Closed walks for free fermions on a graph of eight sites and ten bonds

Each site has one fermion mode, and the number of particles is free. Enclose the lowest eigenvalue E₀ of
  (a) H = (−c₁†c₂ − c₁†c₃ − c₂†c₄ − c₂†c₅ − c₃†c₆ − c₃†c₇ − c₄†c₇ − c₅†c₆ − c₅†c₈ − c₇†c₈ + h.c.)
  (b) H = (c₁†c₂ + c₁†c₃ + c₂†c₄ − 2c₂†c₅ + c₃†c₆ − 2c₃†c₇ + c₄†c₇ + c₅†c₆ + c₅†c₈ + c₇†c₈ + h.c.) + c₁†c₁ + c₄†c₄ + c₆†c₆ + c₈†c₈
  (c) H = (c₁†c₂ + c₁†c₃ + c₂†c₄ − 2c₂†c₅ + c₃†c₆ − 2c₃†c₇ + c₄†c₇ + c₅†c₆ + c₅†c₈ + c₇†c₈ + h.c.) + 2c₁†c₁ + 2c₂†c₂ + 2c₃†c₃ + 2c₄†c₄ + 2c₅†c₅ + 2c₆†c₆ + 2c₇†c₇ + 2c₈†c₈

Bounds, including intermediate ones, are rounded outwards (lower ones down, upper ones up). Percentages come from the rounded numbers as printed.

(a) Let T be the one-particle matrix. Filling its negative levels gives E₀ = (tr T − S)/2, with S = tr |T|. S is bounded through the traces of powers of T, which are sums over closed walks. Here tr T = 0. Applied to each site's unit vector, T, T² and T³ give
  site 1 (and 4, 6, 8, in another order): (0, −1, −1, 0, 0, 0, 0, 0), (2, 0, 0, 1, 1, 1, 1, 0), (0, −4, −4, −1, −1, −1, −1, −2)
  site 2 (and 3, 5, 7): (−1, 0, 0, −1, −1, 0, 0, 0), (0, 3, 1, 0, 0, 1, 1, 1), (−4, 0, −2, −4, −5, −1, −2, −1)
Their squared norms add up to tr T² = 4·2 + 4·3 = 20, tr T⁴ = 4·8 + 4·13 = 84 and tr T⁶ = 4·40 + 4·67 = 428. By Hölder's inequality, √((tr T²)³/tr T⁴) ≤ S ≤ √(n tr T²) for n sites. That is √(20³/84) ≤ S ≤ √(8·20), or 9.7590 ≤ S ≤ 12.6492.

By the rows' sums of absolute values, every level has a size x between 0 and 3. Sum over the levels a polynomial that is nonnegative there, and whose only odd power is x:
  (2x − 3)²(3 − x)(x + 6) = −4x⁴ + 99x² − 243x + 162, so S ≤ (−4·84 + 99·20 + 162·8)/243 = 980/81 ≤ 12.0988
  (2x² − 7x + 5)²(4x² + 28x + 59) = 16x⁶ − 272x⁴ + 2211x² − 3430x + 1475, so S ≤ (16·428 − 272·84 + 2211·20 + 1475·8)/3430 = 4002/343 ≤ 11.6677
  x(x − 2)²(3 − x)(7x² + 49x + 100) = −7x⁶ + 131x⁴ − 1012x² + 1200x, so S ≥ (7·428 − 131·84 + 1012·20)/1200 = 1529/150 ≥ 10.1933
Finally, E₀ = −S/2.

Hence −5.8339 ≤ E₀ ≤ −5.0966, a gap of 14% of the upper bound's depth below the spectrum's mean (at 0). Numerically (uncertified) E₀ ≈ −5.5616, so the upper bound has 63% of the slack.

(b) Here tr T = 4. Applied to each site's unit vector, T, T² and T³ give
  site 1 (and 4, 6, 8): (1, 1, 1, 0, 0, 0, 0, 0), (3, 1, 1, 1, −2, 1, −2, 0), (5, 8, 8, 0, −1, 0, −1, −4)
  site 2 (and 3, 5, 7): (1, 0, 0, 1, −2, 0, 0, 0), (1, 6, 1, 1, 0, −2, 1, −2), (8, 2, −3, 8, −16, −1, −3, −1)
So tr T² = 4·3 + 4·6 = 36, tr T⁴ = 4·21 + 4·48 = 276 and tr T⁶ = 4·171 + 4·408 = 2316. By Hölder's inequality, √(36³/276) ≤ S ≤ √(8·36), or 13.0016 ≤ S ≤ 16.9706.

Now x ≤ 4:
  (x − 2)²(4 − x)(x + 8) = −x⁴ + 44x² − 144x + 128, so S ≤ (−276 + 44·36 + 128·8)/144 = 583/36 ≤ 16.1945
  (x² − 4x + 3)²(x² + 8x + 19) = x⁶ − 23x⁴ + 235x² − 384x + 171, so S ≤ (2316 − 23·276 + 235·36 + 171·8)/384 = 483/32 ≤ 15.0938
  x(2x − 5)²(4 − x)(36x² + 324x + 845) = −144x⁶ + 4504x⁴ − 56325x² + 84500x, so S ≥ (144·2316 − 4504·276 + 56325·36)/84500 ≥ 13.2319
Finally, E₀ = (4 − S)/2.

Hence −5.5469 ≤ E₀ ≤ −4.6159, a gap of 14% of the upper bound's depth below the spectrum's mean (at 2). Numerically E₀ ≈ −5.0000, so the lower bound has 59% of the slack.

(c) Here tr T = 16. Applied to each site's unit vector, T, T² and T³ give
  site 1 (and 4, 6, 8): (2, 1, 1, 0, 0, 0, 0, 0), (6, 4, 4, 1, −2, 1, −2, 0), (20, 19, 19, 4, −11, 4, −11, −4)
  site 2 (and 3, 5, 7): (1, 2, 0, 1, −2, 0, 0, 0), (4, 10, 1, 4, −8, −2, 1, −2), (19, 44, 2, 19, −40, −11, 2, −11)
So tr T² = 4·6 + 4·10 = 64, tr T⁴ = 4·78 + 4·206 = 1136 and tr T⁶ = 4·1412 + 4·4508 = 23680. By Hölder's inequality, √(64³/1136) ≤ S ≤ √(8·64), or 15.1908 ≤ S ≤ 22.6275.

Now x ≤ 6:
  (2x − 5)²(6 − x)(x + 11) = −4x⁴ + 339x² − 1445x + 1650, so S ≤ (−4·1136 + 339·64 + 1650·8)/1445 ≤ 21.0049
  (x² − 6x + 7)²(x² + 12x + 43) = x⁶ − 51x⁴ + 1191x² − 3024x + 2107, so S ≤ (23680 − 51·1136 + 1191·64 + 2107·8)/3024 = 817/42 ≤ 19.4524
  x(x − 4)²(6 − x)(7x² + 98x + 400) = −7x⁶ + 524x⁴ − 16192x² + 38400x, so S ≥ (7·23680 − 524·1136 + 16192·64)/38400 = 9481/600 ≥ 15.8016
Finally, E₀ = (16 − S)/2.

Hence −1.7262 ≤ E₀ ≤ 0.0992, a gap of 23% of the upper bound's depth below the spectrum's mean (at 8). Numerically E₀ ≈ −1.2361, so the upper bound has 73% of the slack.